Cutting planes from counting electrons and coupling spins: 5 electrons in 5 orbitals of the radical anion of cyclopentene with its C4–H10 and C4–H11 bonds stretched to 2.05 Å

C₅H₈⁻, the radical anion of cyclopentene (SMILES C1=CCCC1, with its heavy atoms numbered from the left), with its C4–H10 and C4–H11 bonds stretched from 1.10 to 2.05 Å. Bond lengths in Å: C1–C2 1.45. We keep 5 electrons in 5 delocalized ROHF/6-31G orbitals of the doublet, named by their main parts, and freeze the other 34. Filled in the mean field: 1 = σ(C4–H10) + σ(C4–H11), 2 = σ(C4–H10) − σ(C4–H11). Half filled: 3 = π*(C1–C2). Empty: 4 = σ*(H10–C4–H11), 5 = σ*(C4–H11).

H = Σ h_pq E_pq + ½ Σ (pq|rs)(E_pq E_rs − δ_qr E_ps), where E_pq = a_p†a_q + b_p†b_q, and a and b annihilate up and down electrons. Our bounds are for this finite model, defined by these rounded integrals, with h_pq = h_qp, (pq|rs) = (qp|rs) = (rs|pq) and all others zero. Repulsion integrals under 6 were replaced by their mean field. All energies are in millihartree.
h11 = −1370, h22 = −1248, h33 = −650, h44 = −1154, h55 = −1146, h12 = −10, h13 = −20, h14 = 153, h15 = −9, h24 = 19, h25 = 103, h34 = 68, h35 = −2, h45 = 9
(11|11) = 378, (11|22) = 339, (11|33) = 165, (11|44) = 390, (11|55) = 376, (22|22) = 344, (22|33) = 158, (22|44) = 348, (22|55) = 347, (33|33) = 390, (33|44) = 177, (33|55) = 190, (44|44) = 431, (44|55) = 410, (55|55) = 489
(12|12) = 104, (14|14) = 116, (15|15) = 39, (24|24) = 78, (25|25) = 91, (34|34) = 8, (45|45) = 59
(11|14) = −57, (11|24) = −10, (11|25) = −24, (11|34) = −24, (11|45) = −7, (22|25) = 6, (22|34) = −22, (33|12) = 10, (33|13) = 9, (33|14) = −23, (33|25) = −29, (33|34) = 26, (44|12) = 19, (44|14) = −74, (44|15) = 14, (44|25) = −36, (44|34) = −26, (44|45) = 10, (55|12) = −10, (55|13) = 7, (55|14) = −89, (55|15) = 8, (55|24) = −21, (55|25) = −93, (55|34) = −21, (55|35) = 7, (55|45) = −6
(12|15) = 31, (12|23) = −11, (12|24) = 73, (12|25) = −9, (12|35) = −11, (12|45) = 71, (13|14) = −13, (13|25) = −11, (14|15) = −11, (14|24) = 16, (14|25) = 84, (15|23) = −7, (15|24) = 45, (15|25) = −14, (15|45) = 17, (23|24) = −11, (23|45) = −7, (24|25) = 6, (24|35) = −8, (24|45) = 47, (25|45) = −8, (35|45) = −8

How far can a lower bound on the energy E of the lowest doublet be raised by linear inequalities that can be derived by hand, with no new matrix conditions? The variational 2-RDM (two-electron reduced density matrix) lower bound, or bootstrap, is a semidefinite program. Its unknowns are the one- and two-body moments (expectation values), and it minimizes ⟨H⟩ under conditions that the true state meets. The moments that it finds, the minimizer, need not be those of any state. They can be taken real, and averaged over spin rotations. For an open shell, averaging over rotations makes the program smaller but the bound weaker. We start with the sum rules ⟨N⟩ = 5, ⟨E_pq N⟩ = 5⟨E_pq⟩ and ⟨S²⟩ = ¾, and with ⟨O†O⟩ ≥ 0 for every O that removes two electrons (the P condition), adds two (Q) or moves one (G). At each step we try several further conditions, and keep the cheapest that gains at least nine tenths as much as the best.

For orbital 1, say, n1 = E11, m1 = 2 − n1, q1 = n1 − 1, S1 is its spin, and z1, s1 and d1 project on zero, single and double occupation. A configuration lists the number of electrons in each orbital. The upper bound comes from a trial state, here the lowest doublet eigenvector, at −3451.292. Its main configurations, with their weights rounded down, are 22100 87.3%, 11111 4.8%, 02120 2.5%, 20102 1.7%, 20120 1.6%, 21101 0.60%. Numbers are computed in floating point unless they are called proved. Proved bounds are rounded outwards. Unproved energies and gains can be off by 1 in their last digit, as we round them so that they add up. Working uses the printed numbers, an expectation value given without working uses the unrounded moments, and a 0 may be a small number rounded.

Step 1. P, Q and G give −3456.285, which leaves a gap of 4.993. We show a few of the moments, rounded, in units of 10⁻⁴. We mostly pick ones that differ a lot from the trial state's, or that a test below depends on.
moment | meaning | trial state | minimizer
q3 | excess electrons in π*(C1–C2) | −1 | −62
m2n5 | holes in orbital 2 times electrons in σ*(C4–H11) | 1393 | 1697
q3n4 | excess electrons in π*(C1–C2) times electrons in σ*(H10–C4–H11) | −8 | 299
S1·S3 | spin correlation of orbital 1 and π*(C1–C2) | −1 | −284
S3·S4 | spin correlation of π*(C1–C2) and σ*(H10–C4–H11) | 2 | 269
E41² | a pair from orbital 1 to σ*(H10–C4–H11) | −3135 | −3664
E52² | a pair from orbital 2 to σ*(C4–H11) | −2606 | −2923
Against the trial state, the minimizer changes the terms of H that move no electrons by +6.48. Among the others, it saves most on moving a pair from orbital 1 to σ*(H10–C4–H11) (−6.13), then a pair from orbital 2 to σ*(C4–H11) (−2.88), then an electron from orbital 1 to σ*(H10–C4–H11) (−1.97).

To find the numbered tests, we scan thousands of simple inequalities at the minimizer, and pick a few that it breaks, favouring short ones with a large estimated gain. For contrast, we sometimes add one that it meets.

(1) An odd number of electrons in orbital 2, σ*(H10–C4–H11) and σ*(C4–H11) leaves a net spin. With Y = m2 + 2 q3 − n4 − n5 + 1 and T = S2 + S4 + S5, Y + 2Tz is odd, so its square is at least 1, and averaging over rotations gives 3Y² + 4T² ≥ 3.
⟨Y²⟩ = ⟨5 + 3 m2 + 4 q3 − n4 − n5 + 2 z2 − 4 s3 + 2 d4 + 2 d5 + 4 m2q3 − 2 m2n4 − 2 m2n5 − 4 q3n4 − 4 q3n5 + 2 n4n5⟩ = 50000 + 3(1443) + 4(−62) − 1616 − 1207 + 2(449) − 4(9929) + 2(548) + 2(299) + 4(230) − 2(1460) − 2(1697) − 4(299) − 4(133) + 2(607) = 8226
⟨T²⟩ = ⟨¾ s2 + ¾ s4 + ¾ s5 + 2 S2·S4 + 2 S2·S5 + 2 S4·S5⟩ = ¾(545) + ¾(519) + ¾(609) + 2(57) + 2(−98) + 2(−386) ≈ 401
⟨3Y² + 4T² − 3⟩ = 3(8226) + 4(401) − 30000 = −3718, which is impossible. The trial state gives 715. Mixing in 3718/4433 ≈ 84% of the trial state would repair it, so alone it can close at most that much of the gap.

(2) X = n4 + n5 − m2 − 2 q3 takes integer values, so X² ≥ X.
⟨X⟩ = ⟨n4 + n5 − m2 − 2 q3⟩ = 1616 + 1207 − 1443 − 2(−62) = 1504
⟨X²⟩ = ⟨4 + m2 + n4 + n5 + 2 z2 − 4 s3 + 2 d4 + 2 d5 + 4 m2q3 − 2 m2n4 − 2 m2n5 − 4 q3n4 − 4 q3n5 + 2 n4n5⟩ = 40000 + 1443 + 1616 + 1207 + 2(449) − 4(9929) + 2(548) + 2(299) + 4(230) − 2(1460) − 2(1697) − 4(299) − 4(133) + 2(607) = 1234
⟨½X(X − 1)⟩ = ½(1234) − ½(1504) = −135, which is impossible. The trial state gives 426. So alone it can close at most 135/561 ≈ 24% of the gap.

(3) An orbital that is empty or doubly occupied acts as a spin ½ (Anderson's pseudospin), which adding a pair flips. W = ¼[(n3 − 1)(n4 − 1) + (E34² + E43²)] is a product of the pseudospins of π*(C1–C2) and σ*(H10–C4–H11). It is ¼ or −¾ if neither is singly occupied, and otherwise 0. So W ≤ ¼(1 − s3).
⟨¼(1 − s3) − W⟩ = ⟨¼ + ¼ q3 − ¼ s3 − ¼ q3n4 − ½ E43²⟩ = 2500 + ¼(−62) − ¼(9929) − ¼(299) − ½(−6) = −69.5, which is impossible. The trial state gives 12.7. So alone it can close at most 69.5/82.2 ≈ 85% of the gap.

A condition's cost is its number of Lagrange multipliers: one for an equation or inequality, and r(r + 1)/2 for each spin block with r rows, which makes 1000 for P, Q and G. Its gain is the rise in the bound when we add it and solve again.
condition | cost | gain
(1) alone | 1 | 0.314
(2) alone | 1 | 0.020
(3) alone | 1 | 0.385
(1) for every choice of orbitals | 20 | 0.528
(2) for every choice of orbitals | 20 | 0.021
(3) for every choice of orbitals | 20 | 0.417
We keep (1) for every choice of orbitals, and the gap falls to 4.465.

Step 2.
moment | meaning | trial state | minimizer
d4 | σ*(H10–C4–H11) doubly occupied | 469 | 556
z1 | orbital 1 empty | 321 | 427
q3n4 | excess electrons in π*(C1–C2) times electrons in σ*(H10–C4–H11) | −8 | 151
S1·S3 | spin correlation of orbital 1 and π*(C1–C2) | −1 | −208
E41² | a pair from orbital 1 to σ*(H10–C4–H11) | −3135 | −3637

(4) An odd number of electrons in orbital 2 leaves a net spin. With Y = m2 − 2 q3 − 1 and T = 2 S1 + S2, Y + 2Tz is odd, so 3Y² + 4T² ≥ 3.
⟨Y²⟩ = ⟨5 − m2 + 4 q3 + 2 z2 − 4 s3 − 4 m2q3⟩ = 50000 − 1443 + 4(−34) + 2(441) − 4(9938) − 4(62) = 9303
⟨T²⟩ = ⟨3 s1 + ¾ s2 + 4 S1·S2⟩ = 3(443) + ¾(562) + 4(−341) = 386.5
⟨3Y² + 4T² − 3⟩ = 3(9303) + 4(386.5) − 30000 = −545, which is impossible. The trial state gives 518. So alone it can close at most 545/1063 ≈ 51% of the gap.

(5) Let T = S1 + S2 + S3, the spin of orbitals 1, 2 and 3, and X = s3 − s1 − s2. If just 3 is singly occupied, X = 1 and a spin is left over, so T² ≥ ¾. Otherwise X ≤ 0. So T² ≥ ¾X.
⟨T² − ¾X⟩ = ⟨(3/2) s1 + (3/2) s2 + 2 S1·S2 + 2 S1·S3 + 2 S2·S3⟩ = (3/2)(443) + (3/2)(562) + 2(−341) + 2(−208) + 2(6) = 421.5, so it holds. The trial state gives 895.

(6) W = 5 S4·S5 − 3 S3·S4 vanishes unless σ*(H10–C4–H11) has an unpaired electron. If only orbital 5 has one too, W ≥ −15/4, and if only 3 has, W ≥ −¾. If both have, W is ½ in the quartet and −4 or 3 in the doublets. So W ≥ −4 s4.
⟨4 s4 + 5 S4·S5 − 3 S3·S4⟩ = 4(435) + 5(−342) − 3(188) = −534, which is impossible. The trial state gives 293. So alone it can close at most 534/827 ≈ 65% of the gap.

(7) W = ¼[(n3 − 1)(n4 − 1) − (E34² + E43²)] is a product of the pseudospins of π*(C1–C2) and σ*(H10–C4–H11). It is ¼ or −¾ if neither is singly occupied, and otherwise 0. So W ≤ ¼(1 − s3).
⟨¼(1 − s3) − W⟩ = ⟨¼ + ¼ q3 − ¼ s3 − ¼ q3n4 + ½ E43²⟩ = 2500 + ¼(−34) − ¼(9938) − ¼(151) + ½(−25) ≈ −43, which is impossible. The trial state gives 7.6. So alone it can close at most 43/50.6 ≈ 85% of the gap.

condition | cost | gain
(4) alone | 1 | 0.057
(6) alone | 1 | 0.054
(7) alone | 1 | 0.291
(3) alone | 1 | 0.038
(7) for every choice of orbitals | 20 | 0.291
(3) for every choice of orbitals | 20 | 0.038
(5) for every choice of orbitals | 30 | 0.000
(4) for every choice of orbitals | 60 | 0.057
(6) for every choice of orbitals | 60 | 0.070
The last addition has cut the gain of (3) from 0.385 to 0.038. We keep (7) alone, and the gap falls to 4.174.

Step 3.
moment | meaning | trial state | minimizer
d4 | σ*(H10–C4–H11) doubly occupied | 469 | 542
z1 | orbital 1 empty | 321 | 405
S1·S3 | spin correlation of orbital 1 and π*(C1–C2) | −1 | −301
S3·S4 | spin correlation of π*(C1–C2) and σ*(H10–C4–H11) | 2 | 241
E41² | a pair from orbital 1 to σ*(H10–C4–H11) | −3135 | −3552

(8) The spin of π*(C1–C2) can couple to σ*(H10–C4–H11) only while that holds one electron, and S3·S4 is −¾ in a singlet and ¼ in a triplet. So S3·S4 ≤ ¼ s4.
⟨¼ s4 − S3·S4⟩ = ¼(474) − 241 = −122.5, which is impossible. The trial state gives 128. So alone it can close at most 122.5/250.5 ≈ 49% of the gap.

(9) While orbital 1 holds one electron, the other orbitals have spin 0 or 1, to make ½ in all. Then S1·S = ½(S² + S1² − (S − S1)²) is ¾ or −¼. So S1·S ≥ −¼ s1.
⟨S1·S⟩ = ⟨¾ s1 + S1·S2 + S1·S3 + S1·S4 + S1·S5⟩ = ¾(481) + (−356) + (−301) + (−73) + 68 ≈ −301
⟨¼ s1 + S1·S⟩ = ¼(481) + (−301) ≈ −181, which is impossible. The trial state gives 132. So alone it can close at most 181/313 ≈ 58% of the gap.

(10) An odd number of electrons in π*(C1–C2) leaves a net spin. With Y = q3 and T = S3 − 2 S4 − 2 S5, Y + 2Tz is odd, so 3Y² + 4T² ≥ 3.
⟨Y²⟩ = ⟨1 − s3⟩ = 10000 − 9960 = 40
⟨T²⟩ = ⟨¾ s3 + 3 s4 + 3 s5 − 4 S3·S4 − 4 S3·S5 + 8 S4·S5⟩ = ¾(9960) + 3(474) + 3(595) − 4(241) − 4(−28) + 8(−349) = 7033
⟨3Y² + 4T² − 3⟩ = 3(40) + 4(7033) − 30000 = −1748, which is impossible. The trial state gives 1504. So alone it can close at most 1748/3252 ≈ 54% of the gap.

condition | cost | gain
(8) alone | 1 | 0.032
(9) alone | 1 | 0.014
(10) alone | 1 | 0.015
(8), (9) and (10) | 3 | 0.043
(9) for every choice of orbitals | 5 | 0.014
(8) for every choice of orbitals | 20 | 0.032
(10) for every choice of orbitals | 30 | 0.015
(6) for every choice of orbitals | 60 | 0.058
(4) for every choice of orbitals | 60 | 0.012
We keep (6) for every choice of orbitals, and the gap falls to 4.116.

Step 4.
moment | meaning | trial state | minimizer
z1 | orbital 1 empty | 321 | 400
m1n4 | holes in orbital 1 times electrons in σ*(H10–C4–H11) | 1675 | 2053
S1·S3 | spin correlation of orbital 1 and π*(C1–C2) | −1 | −263
S2·S3 | spin correlation of orbital 2 and π*(C1–C2) | −5 | 130
E41² | a pair from orbital 1 to σ*(H10–C4–H11) | −3135 | −3508
Against the trial state, the minimizer changes the terms of H that move no electrons by +7.34. Among the others, it saves most on moving a pair from orbital 1 to σ*(H10–C4–H11) (−4.32), then a pair from orbital 2 to σ*(C4–H11) (−3.18), then an electron from orbital 1 to σ*(H10–C4–H11) (−2.18).

(11) An odd number of electrons in orbital 1, σ*(H10–C4–H11) and σ*(C4–H11) leaves a net spin. With Y = m1 − n4 − n5 + 1 and T = S1 + S4 + S5, Y + 2Tz is odd, so 3Y² + 4T² ≥ 3.
⟨Y²⟩ = ⟨1 + 3 m1 − n4 − n5 + 2 z1 + 2 d4 + 2 d5 − 2 m1n4 − 2 m1n5 + 2 n4n5⟩ = 10000 + 3(1291) − 1576 − 1180 + 2(400) + 2(522) + 2(300) − 2(2053) − 2(858) + 2(784) = 9307
⟨T²⟩ = ⟨¾ s1 + ¾ s4 + ¾ s5 + 2 S1·S4 + 2 S1·S5 + 2 S4·S5⟩ = ¾(490) + ¾(533) + ¾(579) + 2(−72) + 2(64) + 2(−363) = 459.5
⟨3Y² + 4T² − 3⟩ = 3(9307) + 4(459.5) − 30000 = −241, which is impossible. The trial state gives 123. So alone it can close at most 241/364 ≈ 66% of the gap.

(12) W = 3 S1·S2 + S1·S3 vanishes unless orbital 1 has an unpaired electron. If only orbital 2 has one too, W ≥ −9/4, and if only 3 has, W ≥ −¾. If both have, W is 1 in the quartet and −1 ± ½√7 in the doublets. So, rounding down, W ≥ −(19/8) s1.
⟨(19/8) s1 + 3 S1·S2 + S1·S3⟩ = (19/8)(490) + 3(−354) + (−263) ≈ −161, which is impossible. The trial state gives 116. So alone it can close at most 161/277 ≈ 58% of the gap.

A triangle inequality says that the probabilities of an occupation pattern on three spin orbitals and of its opposite have a nonnegative sum.
condition | cost | gain
(11) alone | 1 | 0.038
(12) alone | 1 | 0.015
(11) and (12) | 2 | 0.048
(8), (9) and (10) | 3 | 0.011
(11) for every choice of orbitals | 10 | 0.052
(8) for every choice of orbitals | 20 | 0.000
(12) for every choice of orbitals | 60 | 0.015
all triangle inequalities | 240 | 0.083
We keep all triangle inequalities, and the gap falls to 4.033.

One more scan finds no promising inequality that differs much from the earlier tests, so we stop.

Erdahl's T1 condition is ⟨O†O + OO†⟩ ≥ 0 for any sum O of products of three annihilators. The three-body terms cancel. T2 is like T1, but for products of a creator followed by two annihilators. T2′ extends T2 by letting each of its two squares add its own single annihilators, on any of the same orbitals, to O.
These four additions cost 321, and close 19% of the gap. Leaving out each addition in turn would lose 0.000, 0.090, 0.055 and 0.083. So (1) for every choice of orbitals could now be dropped. For comparison, P, Q and G would leave 1.162 with all of T1 at a cost of 875, or 0.260 with all of T2′ at a cost of 10455. On top of all of T2′, our inequalities would add next to nothing.

For the member of the multiplet with Sz = S, which S₊ annihilates, instead of the average over rotations, P, Q and G alone would cost 2795 and leave an energy gap of 2.841.

For the conditions that we kept, the Lagrange multipliers write H as a constant plus terms with nonnegative expectation values (a sum-of-squares certificate, too long to print). Rounding them and the trial state, checking in exact arithmetic and rounding the result outwards proves −3455.326 ≤ E ≤ −3451.292.
Evaluating the certificate in the trial state shows where the remaining gap is, rounded so as to add up: 0.504 in P, 0.267 in Q, 3.050 in G, 0.075 in (7), 0.059 in (6) for every choice of orbitals and 0.078 in all triangle inequalities. The other condition has under 0.001.